Lowest level of a polyomino of 19 squares with free and repulsive walls

· · A B C
D E F G H
I J K L M
N O P Q ·
R · · S ·

In the union of these 19 unit squares, a particle has the energy ∫|∇ψ|² + ∮αψ², so that ∂ψ/∂n + αψ = 0 on the boundary. Here α = 3 along the left of S and the bottom of S; and α = 0 (free, or Neumann) on every other wall. Bound the lowest eigenvalue λ, in the continuum. How does λ respond to a change of one wall?

Bounds are rounded outwards (lower ones down, upper ones up). Gaps come from the printed bounds.

A constant ψ gives λ ≤ (3×2)/19 = 6/19. Along a straight run of squares, the energy per unit probability is at least the lowest level of an interval with the same length and end coefficients.

direction | runs | length | α at the ends | level ≥
along x | ABC | 3 | 0, 0 | 0
along x | DEFGH, IJKLM | 5 | 0, 0 | 0
along x | NOPQ | 4 | 0, 0 | 0
along x | R | 1 | 0, 0 | 0
along x | S | 1 | 0, 3 | 1.4219
along y | AFKP, DINR | 4 | 0, 0 | 0
along y | BGLQS | 5 | 0, 3 | 0.0867
along y | CHM, EJO | 3 | 0, 0 | 0

No square's two runs are cheaper than A's, so slicing gives only λ ≥ 0.

From above, try a piecewise bilinear ψ with these corner values:

 ·  · 19 19 19 19
19 19 19 18 18 18
19 19 18 17 17 17
19 18 16 14 14 17
19 18 15  7  7  ·
19 19  ·  0  2  ·

Summed over A to S, ∫|∇ψ|² = (4 + 6 + 6 + 0 + 4 + 12 + 6 + 6 + 4 + 28 + 52 + 54 + 36 + 6 + 40 + 282 + 294 + 4 + 226)/6 = 535/3 and ∫ψ² = (12658 + 12324 + 12324 + 12996 + 12658 + 11670 + 11028 + 11028 + 12658 + 11356 + 9532 + 8676 + 9522 + 12324 + 10120 + 6216 + 4116 + 12658 + 688)/36 = 48638/9. The integral of ψ² is 53/3 where α = 3. So λ ≤ 1041/24319 ≤ 0.04281.

Hersch's method gives each shared edge its own number p, and adds p∫ψ² over that edge to the energy on one side and −p∫ψ² on the other, which changes nothing in total. Each square then separates into intervals with these Robin coefficients at their ends (α at walls), and λ is at least the lowest square's level. The table gives each interval's two coefficients and its ground state, with rounded constants and coordinates measured within the square, and adds up the exact levels, each rounded down.

square | x ends: ground state | y ends: ground state | level ≥
A | (0, 0.004): cos(0.0632x) | (0.026, 0): cos(0.161(1−y)) | 0.0039 + 0.0257 = 0.0296
B | (−0.004, 0.002): cosh(0.0448(1−x) + 0.045) | (0.033, 0): cos(0.181(1−y)) | −0.0021 + 0.0326 = 0.0305
C | (−0.002, 0): cosh(0.0447(1−x)) | (0.033, 0): cos(0.181(1−y)) | −0.0021 + 0.0326 = 0.0305
D | (0, 0.021): cos(0.144x) | (0.009, 0): cos(0.0947(1−y)) | 0.0208 + 0.0089 = 0.0297
E | (−0.021, 0.02): cosh(0.0377(1−x) + 0.59) | (0.032, 0): cos(0.178(1−y)) | −0.0015 + 0.0316 = 0.0301
F | (−0.02, 0.007): cosh(0.115(1−x) + 0.061) | (0.072, −0.026): cos(0.208y − 0.33) | −0.0132 + 0.0434 = 0.0302
G | (−0.007, −0.004): cosh(0.105(1−x) − 0.038) | (0.077, −0.033): cos(0.202y − 0.36) | −0.0111 + 0.0408 = 0.0297
H | (0.004, 0): cos(0.0632(1−x)) | (0.062, −0.033): cos(0.163y − 0.36) | 0.0039 + 0.0266 = 0.0305
I | (0, 0.038): cos(0.194x) | (0.002, −0.009): cosh(0.0839y + 0.024) | 0.0375 − 0.0071 = 0.0304
J | (−0.038, 0.078): cos(0.191x + 0.20) | (0.026, −0.032): cosh(0.0827y + 0.33) | 0.0365 − 0.0069 = 0.0296
K | (−0.078, 0.057): cosh(0.160(1−x) + 0.37) | (0.139, −0.072): cos(0.236y − 0.53) | −0.0257 + 0.0557 = 0.0300
L | (−0.057, −0.096): cosh(0.394x − 0.15) | (0.299, −0.077): cos(0.430y − 0.61) | −0.1554 + 0.1851 = 0.0297
M | (0.096, 0): cos(0.305(1−x)) | (0, −0.062): cosh(0.252y) | 0.0930 − 0.0634 = 0.0296
N | (0, 0.064): cos(0.250x) | (−0.03, −0.002): cosh(0.180(1−y) − 0.011) | 0.0626 − 0.0323 = 0.0303
O | (−0.064, 0.13): cos(0.238x + 0.26) | (0, −0.026): cosh(0.162y) | 0.0564 − 0.0263 = 0.0301
P | (−0.13, 0.368): cos(0.420x + 0.30) | (0, −0.139): cosh(0.382y) | 0.1760 − 0.1457 = 0.0303
Q | (−0.368, 0): cosh(0.646(1−x)) | (1.281, −0.299): sin(0.669y + 0.48) | −0.4179 + 0.4478 = 0.0299
R | (0, 0): 1 | (0, 0.03): cos(0.172y) | 0.0297
S | (3, 0): cos(1.19(1−x)) | (3, −1.281): sinh(1.18y + 0.42) | 1.4219 − 1.3919 = 0.0300

Hence λ ≥ 0.0296, set by A, J and M. Subdividing tightens this. Each row below uses the optimal p on its grid for the lower bound, and Rayleigh–Ritz with piecewise biquadratic functions for the upper one. Graded parts grow as 1:3:5:… from both ends.

parts per side | numbers p | functions | lower | upper | gap/upper | time
1 | 27 | 99 | 0.0301 | 0.0369 | 18% | 7 ms
2 equal | 130 | 349 | 0.0326 | 0.0359 | 9.2% | 20 ms
4 graded | 564 | 1305 | 0.03436 | 0.03524 | 2.5% | 40 ms
8 graded | 2344 | 5041 | 0.03490 | 0.03514 | 0.68% | 0.2 s
16 graded | 9552 | 19809 | 0.035061 | 0.035123 | 0.18% | 0.8 s

With a single wall changed, the same two methods give these enclosures of λ, for seven of the twelve walls.

wall | α | lower | upper
bottom of S | 3 → 0 | 0.03163 | 0.03174
left of S | 3 → 0 | 0.02432 | 0.02435
right of R | 0 → ∞ | 0.0792 | 0.0807
top of DE | 0 → ∞ | 0.1543 | 0.1579
bottom of OP | 0 → ∞ | 0.1241 | 0.1252
right of CHM | 0 → ∞ | 0.1096 | 0.1098
bottom of R | 0 → ∞ | 0.06603 | 0.06616